Relaxation rate of a birth–death process with inflow

A count n = 0, 1, 2, … rises by one at rate b(n) = 16 (inflow) and falls by one at rate d(n) = n + 0.02n(n − 1)(n − 2) (decay + three-body loss). Bound the generator's gap Δ, with no cut-off on n.

Bounds are rounded outwards (lower ones down, upper ones up), and the constant B in Hardy's inequality is rounded up. Percentages come from the printed bounds.

For any observable f, the differences f(n+1) − f(n) decay under a tridiagonal matrix whose row n is −d(n), a(n) = b(n) + d(n+1), −b(n+1). Constants drop out, so its lowest level is Δ. A positive trial vector with successive ratios v(n) gives Chen's Barta-type bound Δ ≥ inf κ(n), κ = a(n) − d(n)/v(n−1) − b(n+1)v(n).
With v = 1, κ = 0.06n² − 0.06n + 1, and runs 1, 1, 1.12, 1.36, 1.72, 2.2, …. Its least value is at n = 0, so Δ ≥ 1.

From π(n+1)/π(n) = b(n)/d(n+1), the equilibrium π runs 0.000011, 0.00018, 0.0015, 0.0074, 0.0266, 0.0686, 0.1307, 0.1868, 0.2030, 0.1702, 0.1116, 0.0580, 0.0242, 0.0082, 0.0023, …, with median 8. Hardy's inequality gives Δ ≥ 1/(4B), where B is the largest product of a tail's probability and the resistance Σ1/(πb) between it and the median. From the unrounded π, the largest on each side are 0.235 × 0.813 for n ≤ 6 and 0.205 × 0.675 for n ≥ 10. So Δ ≥ 1/(4 × 0.192) ≥ 1.30.

To force κ ≥ x, take p(n) = b(n+1)v(n) from the pivots p(n) = a(n) − x − b(n)d(n)/p(n−1):
n | b | d | a | p at x = 3.83, rounded down | at 3.84, up
0 | 16 | 0 | 17 | 13.17 | 13.16
1 | 16 | 1 | 18 | 12.955 | 12.945
2 | 16 | 2 | 19.12 | 12.819 | 12.809
3 | 16 | 3.12 | 20.48 | 12.755 | 12.743
4 | 16 | 4.48 | 22.2 | 12.75 | 12.735
5 | 16 | 6.2 | 24.4 | 12.789 | 12.771
6 | 16 | 8.4 | 27.2 | 12.86 | 12.837
7 | 16 | 11.2 | 30.72 | 12.955 | 12.921
8 | 16 | 14.72 | 35.08 | 13.07 | 13.013
9 | 16 | 19.08 | 40.4 | 13.212 | 13.101
10 | 16 | 24.4 | 46.8 | 13.421 | 13.161
11 | 16 | 30.8 | 54.4 | 13.851 | 13.117
12 | 16 | 38.4 | 63.32 | 15.132 | 12.641
13 | 16 | 47.32 | 73.68 | 19.815 | 9.9461
14 | 16 | 57.68 | 85.6 | – | −11.028
As p(13) ≥ b(14), continue with v = 1. Then κ(14 + j) − 3.83 ≥ 0.06j² + 1.62j + 8.09 ≥ 0, so Δ ≥ 3.83. The pivot −11.028 shows that a finite block has a level at or below 3.84, so Δ ≤ 3.84.

The same two tests, with x optimized:
pivots kept | tail v | Δ ≥ | Δ ≤ | width over the best upper bound | seconds
3 | 1 | 1.10 | 11.3 | 266% | 0.03
5 | 1 | 1.61 | 8.18 | 171% | 0.04
8 | 1 | 2.86 | 5.38 | 66% | 0.04
10 | 1 | 3.55 | 4.36 | 21% | 0.03
13 | 1 | 3.8270 | 3.869 | 1.1% | 0.04
15 | 1 | 3.83629 | 3.8385 | 0.058% | 0.05
18 | 1 | 3.83669 | 3.83671 | <0.001% | 0.04

So 3.83669 ≤ Δ ≤ 3.83671, a width of under 0.001% of the upper bound. Hardy reaches 34% of that bound, and v = 1 reaches 26%. The test function n has ⟨b⟩/Var n ≈ 16.0/3.84, about 1.09 times that bound (uncertified).